Raising a lower bound for paired electrons, a few operators at a time: 4 electrons in 4 orbitals of CCl⁺ at 1.45 Å

CCl⁺, with its nuclei 1.45 Å apart along z. We keep 4 electrons in 4 localized RHF/cc-pVDZ orbitals, and freeze the other 18. Filled in the mean field: 1 = sp(C), 2 = σ(C–Cl). Empty: 3 = π*(C–Cl), 4 = σ*(C–Cl).

We keep only the states in which every orbital is empty or holds a pair (seniority zero), so that each orbital is a pseudospin. Let b_p remove the pair from orbital p, and n_p = b_p†b_p. Operators on different orbitals commute, b_p b_p = 0 and b_p b_p† = 1 − n_p. Then H = Σ ε_p n_p + Σ_(p<q) [V_pq n_p n_q + K_pq (b_p†b_q + b_q†b_p)], where ε is the energy of a pair, V the repulsion of two pairs and K the exchange integral. It is defined by these rounded values, in millihartree, and any others are zero.
ε1 = −4152, ε2 = −5447, ε3 = −3792, ε4 = −2963
V12 = 1699, V13 = 1957, V14 = 1723, V23 = 1949, V24 = 2212, V34 = 1859
K12 = 9, K13 = 89, K14 = 38, K23 = 22, K24 = 122, K34 = 32

E₀ is the lowest energy of this H for 2 pairs. Leaving out states can only raise the energy, so a lower bound for this H is not one for the whole active space. ⟨H⟩ is linear in the moments, the expectation values of normal-ordered products. As H is real, we can take the state to be real, so that a product and its adjoint have the same moment. Minimizing ⟨H⟩ over all values of the moments that meet a chosen set of necessary conditions is a semidefinite program, and gives a lower bound (the moment or sum-of-squares hierarchy, or bootstrap).

The conditions that we impose are:
- Products of occupations have the moments of some probability distribution over determinants with 2 pairs. Any other moment has the box bounds ±0.5.
- The square O†O has ⟨O†O⟩ ≥ 0 for every real combination O of the operators in a chosen basis, so that their moment matrix ⟨A†B⟩ is positive semidefinite. The basis can hold products of b, b† and n on up to two orbitals. The matrix has a block for each change in the number of pairs: b (with nb), b† (with nb†), b†b (with 1, n and nn), bb and b†b†. A moment enters the program when it first appears in H or in a condition, so a larger basis can bring new unknowns. So we test a candidate on the known part of its matrix, leaving out the operators whose products with it are new moments.

This H is small enough to diagonalize, so we do that first. To make a trial state, we take the main kets of the exact lowest state, and optimize and round their amplitudes. This trial state, which we don't normalize, gives an upper bound. Its kets list the orbitals that hold a pair.
ψ = 500|1 2⟩ − 71|2 3⟩ − 24|1 4⟩ − 10|2 4⟩ − 5|1 3⟩ + 4|3 4⟩
Its energy is U ≈ −7919.460, and its correlation energy, counted from its first ket, is 19.5. The orbitals hold 1.96, 2.00, 0.04 and 0.01 electrons, each rounded separately. By the gap we mean U minus the lower bound, and by a gain or loss a rise or fall of the lower bound. We also use E₀ to judge our progress and decide when to stop.

We start with these operators in the basis:
Block b†: b1†, b2†, b3†, b4†
The bound is then −7948.18.

At each step we look for single operators or small groups that would rule out the current minimizer, and shortlist them, mainly by cheap estimates that use ψ. We try each candidate by solving again, and keep the one that raises the bound most per operator. Those that we show or work through are picked afterwards: the winner, and a sample that favours large gains and violations. Choices are made before rounding, and ties or very near ties are broken arbitrarily. Gains, losses and computed bounds follow from the rounded gaps, so a very small gain or loss shows as zero. Moments, matrix entries, weights and other diagnostics are each rounded from unrounded values, so they can disagree in the last digits, or show as zero when small. Numbers are computed in floating point unless they are called proved. Proved bounds are rounded outwards, and the windows between them come from the printed numbers, as do percentages. By the minimizer we mean the optimal moments, taken near their analytic centre if they aren't unique.

The dual solution is a certificate: it writes ⟨H⟩ as the bound plus nonnegative terms, such as weighted squares. A term's slack is its value in ψ, so the slacks add up to the gap and show where the bound, or ψ, falls short. In a tight certificate, an operator's square can therefore have a large weight only if the operator nearly annihilates ψ. A certificate's split into squares isn't unique, so squares that we quote in different places can come from different splits. In tables, O combines the new operators, and perhaps some already in the basis, so that its square has a negative average at the minimizer.

Step 1. The gap is 28.72. We try 21 candidates, and show 7.
Terms with most slack, taking at most one from each block: 51(0.5 + ⟨b3†b4⟩) has 25.
add | O | ⟨O†O⟩ | in ψ | gain
1, n3, b3†b4 | b3†b4 + 0.8 n3 + 0.3 | −1.0 | 0.12 | 25.23
1, b4†b3 | b4†b3 + 0.4 | −0.22 | 0.18 | 16.54
n3, b3†b4 | n3 + b3†b4 | −1.0 | 0.03 | 25.23
b4†b3, n4 | b4†b3 + n4 | −1.0 | 0.03 | 25.23
b3, b4 | b3 + b4 | −1.0 | 0.03 | 25.23
n3b4†, n4b3† | n3b4† + n4b3† | −1.0 | 0.03 | 25.23
n4b3† | n4b3† + 0.4 b4† | −0.24 | 0.16 | 24.19
We keep n4b3†.

Step 2. The gap is 4.53. We try 22 candidates, and show 6.
Terms with most slack: the square of n4b3† + 0.62 b2† + 0.55 b1† + 0.11 b4† + … with weight 422 has 3.7.
The off-diagonal moments that lower the minimizer's energy most, relative to ψ, are ⟨b2†b4⟩ = −0.062 (−0.048 in ψ; coefficient 244 in ⟨H⟩, counting every term with this moment), ⟨b3†b4⟩ = −0.04 (0.00 in ψ; coefficient 64 in ⟨H⟩) and ⟨b1†b4⟩ = −0.054 (−0.020 in ψ; coefficient 76 in ⟨H⟩).
The minimizer has ⟨b3†b4⟩ = −0.043 (0.00 in ψ; coefficient 64 in ⟨H⟩), ⟨n1⟩ = 0.98, ⟨n3⟩ = 0.02, ⟨n4⟩ = 0.00, ⟨b1†b3⟩ = −0.14 and ⟨b1†b4⟩ = −0.05. For O = b4 + 0.9 b3 + 0.2 b1,
⟨O†O⟩ = ⟨n4⟩ + 0.81⟨n3⟩ + 0.04⟨n1⟩ + 1.8⟨b3†b4⟩ + 0.4⟨b1†b4⟩ + 0.36⟨b1†b3⟩ = 0.000 + 0.016 + 0.039 − 0.077 − 0.020 − 0.050 = −0.092, against 0.0059 in ψ.
Adding b1, b3 and b4 gains 2.31.
Other candidates:
add | O | ⟨O†O⟩ | in ψ | gain
b2†b3, b4†b2, n4 | n4 − 0.5 b2†b3 + 0.06 b4†b2 | −0.0042 | 0.00073 | 1.92
b4†b1, b4†b3, n4 | n4 + 0.9 b4†b3 + 0.2 b4†b1 | −0.087 | 0.0059 | 2.31
n4b1, n4b3 | n4b3 − 0.7 n4b1 | −0.0023 | 0.0017 | 0.78
n3b4† | n4b3† + 0.8 n3b4† | −0.050 | 0.021 | 1.04
b2b4, b3b4 | b2b4 − b3b4 | −0.0053 | 0.00077 | 1.07
We keep n3b4†. The new certificate has n3b4† in the square of n4b3† + 0.04 n3b4†, with weight 593, and its cross terms with n3b4† supply 51 of the coefficient 64 of ⟨b3†b4⟩ in ⟨H⟩.

Step 3. The gap is 3.49. We try 22 candidates, and show 6.
The minimizer has ⟨n3⟩ = 0.028 (0.020 in ψ) and ⟨b1†b4⟩ = −0.06 (−0.02 in ψ; coefficient 76 in ⟨H⟩). For A = b1†b3† and B = b3†b4†,
⟨A†A⟩ = 1 − ⟨n1⟩ − ⟨n3⟩ + ⟨n1n3⟩ = 0
⟨A†B⟩ = ⟨b1†b4⟩ − ⟨n3b1†b4⟩ = −0.059, ⟨B†B⟩ = 1 − ⟨n3⟩ − ⟨n4⟩ + ⟨n3n4⟩ = 0.97
So O = A + 0.06B has ⟨O†O⟩ = −0.0036, against 0.0016 in ψ.
Adding b1†b3† and b3†b4† gains 1.25.
Other candidates:
add | O | ⟨O†O⟩ | in ψ | gain
b2, b4 | b4 + 0.06 b2 | −0.0039 | 0.00053 | 1.43
n3b1† | b1† − 0.9 n3b1† + 0.06 b4† | −0.0032 | 0.0018 | 1.25
n4b1† | n4b1† + 0.06 b4† | −0.0036 | 0.0017 | 0.98
n3b2† | b2† − 0.6 n3b2† + 0.06 b4† | −0.0031 | 0.00018 | 1.41
n4b2† | n4b2† + 0.06 b4† | −0.0039 | 0.00014 | 1.43
We keep n4b2†. To see why n4b2† and b4† go together, note that n4b2†|1 4⟩ = b4†|1 2⟩. These kets have amplitudes −24 and 500 in ψ, so they cancel in n4b2† + 0.048 b4†. Its square averages to 0.000002 in ψ, against 0.0023 for n4b2† alone. The new certificate has n4b2† in the square of n4b2† − 0.44 b2† + 0.03 b4† + …, with weight 4328, and its cross terms with n4b2† supply all of the coefficient 244 of ⟨b2†b4⟩ in ⟨H⟩.

Step 4. The gap is 2.064. We try 22 candidates, and show 10.
Terms with most slack: the square of b1† + 0.19 n4b2† + 0.14 b3† + 0.11 n4b3† + … with weight 572 has 1.1; 985⟨n2n4⟩ has 0.39.
(a) The minimizer has ⟨b1†b4⟩ = −0.060 (−0.02 in ψ; coefficient 76 in ⟨H⟩), ⟨n1⟩ = 0.98, ⟨n4⟩ = 0.0025 and ⟨n1n4⟩ = 0.0013. For O = b1†b4 + 0.06 n1,
⟨O†O⟩ = [⟨n4⟩ − ⟨n1n4⟩] + 0.0036⟨n1⟩ + 0.12⟨b1†b4⟩ = 0.0012 + 0.0035 − 0.0072 = −0.0025, against 0.0016 in ψ.
Adding n1 and b1†b4 gains 0.117.
(b) The minimizer has ⟨n3⟩ = 0.0240 (0.020 in ψ), ⟨n1⟩ = 0.9761, ⟨n1n3⟩ = 0.0001 and ⟨n3b1†b4⟩ = −0.001. For O = b1† − 0.9 n3b1† + 0.06 b4†,
⟨O†O⟩ = [1 − ⟨n1⟩] + 0.81[⟨n3⟩ − ⟨n1n3⟩] + 0.0036[1 − ⟨n4⟩] − 1.8[⟨n3⟩ − ⟨n1n3⟩] + 0.12⟨b1†b4⟩ − 0.108⟨n3b1†b4⟩ = 0.0239 + 0.0194 + 0.0036 − 0.0430 − 0.0072 + 0.0001 = −0.0032, against 0.0018 in ψ.
Adding n3b1† would bring in the new moments ⟨n3b1†b2⟩ and ⟨n3n4b1†b2⟩. It gains 1.375.
Gains from other candidates: b2†b1, n4 and n2n4 → 1.368; b3†b1, n3 and b3†b4 → 0.799; b3†b1 and b3†b4 → 0.074; b3†b2, n3 and b3†b4 → 0.366; b4†b1, b4†b3 and n4 → 0.743; n3b2† → 0.018; b1b4 and b2b4 → 1.394; b1†b3† and b3†b4† → 1.375.
We keep n3b1†.

Step 5. The gap is 0.689. We try 22 candidates, and show 9.
Terms with most slack: the square of n4b3† + 0.68 n3b1† + 0.28 n3b4† + 0.1 b3† + … with weight 99 has 0.61.
Off the diagonal, the energy is lowered most by ⟨b2†b4⟩ = −0.0504 (−0.0480 in ψ; coefficient 244 in ⟨H⟩), ⟨b3†b4⟩ = −0.004 (0.003 in ψ; coefficient 64 in ⟨H⟩), ⟨b1†b3⟩ = −0.1412 (−0.1392 in ψ; coefficient 178 in ⟨H⟩) and ⟨b1†b4⟩ = −0.023 (−0.020 in ψ; coefficient 76 in ⟨H⟩).
The minimizer has ⟨n2n3⟩ = 0.0184 (0.0197 in ψ) and ⟨n3⟩ = 0.0205 (0.0199 in ψ). For A = b2†b3† and B = b3†b4†,
⟨A†A⟩ = 1 − ⟨n2⟩ − ⟨n3⟩ + ⟨n2n3⟩ = 0.0005
⟨A†B⟩ = ⟨b2†b4⟩ − ⟨n3b2†b4⟩ = −0.049, ⟨B†B⟩ = 1 − ⟨n3⟩ − ⟨n4⟩ + ⟨n3n4⟩ = 0.98
So O = A + 0.05B has ⟨O†O⟩ = −0.0020, against less than 0.00001 in ψ.
Adding b2†b3† and b3†b4† gains 0.044.
Other candidates:
add | O | ⟨O†O⟩ | in ψ | gain
b2†b1, n2n4 | b2†b1 − n2n4 | −0.0012 | 0.00086 | 0.040
b3†b1, n3, b3†b4 | n3 + b3†b4 + 0.2 b3†b1 | −0.014 | 0.0047 | 0.311
b4†b1, b4†b3, n4 | b4†b3 + 0.8 n4 + 0.2 b4†b1 | −0.011 | 0.0040 | 0.550
b1, b3, b4 | b3 + 0.9 b4 + 0.2 b1 | −0.011 | 0.0044 | 0.287
b1, n2b1, n4b2 | n4b2 − 0.8 b1 + 0.8 n2b1 | −0.00095 | 0.00039 | 0.040
n4b1† | b1† − 0.7 n4b1† + 0.14 b3† | −0.0017 | 0.00007 | 0.045
n3b2† | b2† − 0.6 n3b2† + 0.05 b4† | −0.0016 | 0.00003 | 0.044
b1b4, b2b4 | b1b4 − b2b4 | −0.0013 | 0.00077 | 0.044
We keep b4†b1, b4†b3 and n4. Note that b4†b3|2 3⟩ = b4†b1|1 2⟩. These kets have amplitudes −71 and 500 in ψ, so they cancel in b4†b3 + 0.14 b4†b1. Its square averages to 0.00010 in ψ, against 0.020 for b4†b3 alone. The new certificate has b4†b1 in the square of b4†b3 + 0.23 n4 + 0.15 b4†b1, with weight 110, and its cross terms with b4†b1 supply 32 of the coefficient 178 of ⟨b1†b3⟩ in ⟨H⟩.

Step 6. The gap is 0.139. We try 22 candidates, and show 9.
Terms with most slack: the square of n3b1† − 0.36 n4b2† + 0.14 b3† + 0.07 n3b4† + … with weight 500 has 0.085; the square of b4†b3 + 0.23 n4 + 0.15 b4†b1 with weight 110 has 0.047.
The minimizer has ⟨n3b1†b4⟩ = −0.0017 (−0.0001 in ψ; coefficient 0 in ⟨H⟩), ⟨n1n3⟩ = 0.0001 and ⟨n3n4⟩ = 0.0002. For O = n3b1 + n3b4,
⟨O†O⟩ = ⟨n1n3⟩ + ⟨n3n4⟩ + 2⟨n3b1†b4⟩ = 0.0001 + 0.0002 − 0.0034 = −0.0031, against less than 0.00001 in ψ.
Adding n3b1 and n3b4 gains 0.064.
Other candidates:
add | O | ⟨O†O⟩ | in ψ | gain
1, b1†b3 | b4†b3 + 0.9 b1†b3 + 0.14 b4†b1 + 0.13 | −0.0027 | 0.00044 | 0.076
b1†b3 | b4†b3 + 0.2 n4 + 0.15 b4†b1 + 0.1 b1†b3 | −0.00016 | 0.00056 | 0.016
b1†b4, b3†b1, n3 | n3 + 0.9 b1†b4 + 0.14 b3†b1 | −0.0024 | 0.00033 | 0.054
b4†b2 | b4†b3 + n4 + 0.16 b4†b1 + 0.06 b4†b2 | −0.0022 | 0.00001 | 0.127
n3n4 | b4†b3 + 0.8 n3n4 + 0.14 b4†b1 | −0.00012 | 0.00013 | 0.029
n2b1†, n4b1† | n4b1† + 0.9 n2b1† − 0.8 b2† − 0.8 n3b1† | −0.000091 | 0.000080 | 0.056
n1b4†, n4b1† | n4b1† + 0.6 n1b4† + 0.6 n3b4† − 0.57 b4† | −0.0018 | 0.00012 | 0.065
b1b3, b3b4 | b1b3 + b3b4 | −0.0031 | <0.00001 | 0.064
We keep b4†b2. Note that n4|1 4⟩ = b4†b2|1 2⟩. These kets have amplitudes −24 and 500 in ψ, so they cancel in n4 + 0.048 b4†b2. Its square averages to 0.00039 in ψ, against 0.0027 for n4 alone. The new certificate has b4†b2 in the square of n4 + 0.05 b4†b2 + 0.03 b4†b3 + …, with weight 1701, and its cross terms with b4†b2 supply 166 of the coefficient 244 of ⟨b2†b4⟩ in ⟨H⟩.

With 8 operators added, the bound is −7919.472 and the gap is 0.012. We stop here, because little is left to gain in this way.

Gains from completing one block: b†b → 0.010; b → 0.010; b† → 0.010; bb → 0.010; b†b† → 0.002.
Putting every allowed operator into the basis would leave a gap of 0.002.

To see which of the first 5 choices still matter, we take each out of the final basis in turn:
operators | gain when added | loss if removed now
n4b3† | 24.19 | 0.641
n3b4† | 1.04 | 0.000
n4b2† | 1.43 | 0.353
n3b1† | 1.375 | 0.013
b4†b1, b4†b3, n4 | 0.550 | 0.677

For a proof in whole numbers, we take the conditions that we chose, and leave out operators or split blocks wherever that loses little. We then search for whole numbers near their sum-of-squares certificate for 20⟨H⟩, by lattice reduction and simulated annealing. Each Gram matrix Z below is given by its lower triangle. It is positive semidefinite, since in Gaussian elimination every pivot is positive, and so Σ Z_AB ⟨A†B⟩ ≥ 0.

n4: 33218
b4†b3: 617 2452
b4†b2: 1629 42 80
b4†b1: 741 368 38 68
Pivots: 33218, 2441, 0.06, 0.02

n4b2†: 52781
b2†: −35872 35929
n3b1†: 0 0 9346
b1†: 38 142 0 673
b3†: −368 398 1316 96 203
n4b3†: 879 −469 368 0 47 58
b4†: 800 11 0 19 3 20 39
Pivots: 52781, 11549, 9346, 671, 0.03, 27, 0.05

Subtract the averages of all these from 20⟨H⟩. For example, these coefficients of 20⟨H⟩ split as follows:
⟨b1†b2⟩: 360 = 76 (b†b) + 284 (b†)
⟨b1†b3⟩: 3560 = 736 (b†b) + 2824 (b†)
⟨b1†b4⟩: 1520 = 1482 (b†b) + 38 (b†)
⟨b2†b3⟩: 880 = 84 (b†b) + 796 (b†)
⟨b2†b4⟩: 4880 = 3258 (b†b) + 1622 (b†)
⟨b3†b4⟩: 1280 = 1234 (b†b) + 46 (b†)
The part of the remainder that has only occupations is −36844 − 82435⟨n1⟩ − 73091⟨n2⟩ − 87435⟨n3⟩ − 73628⟨n4⟩ + 33980⟨n1n2⟩ + 48486⟨n1n3⟩ + 34528⟨n1n4⟩ + 38980⟨n2n3⟩ + 25357⟨n2n4⟩ + 39784⟨n3n4⟩.
Its values on determinants are −158390 on n1n2, −158390 on n2n3, −158379 on n1n4, −158228 on n1n3, −158206 on n2n4 and −158123 on n3n4.
Every other moment cancels.
So E₀ ≥ −158390/20. The computed bound was −7919.472, so this shorter proof gives up 0.028.

With the trial state, we have proved −7919.500 ≤ E₀ ≤ −7919.460, a window of 0.040, or 0.21% of ψ's correlation energy. Our earlier diagonalization gave E₀ ≈ −7919.463, so the lower bound is off by 0.037 and the upper by 0.003.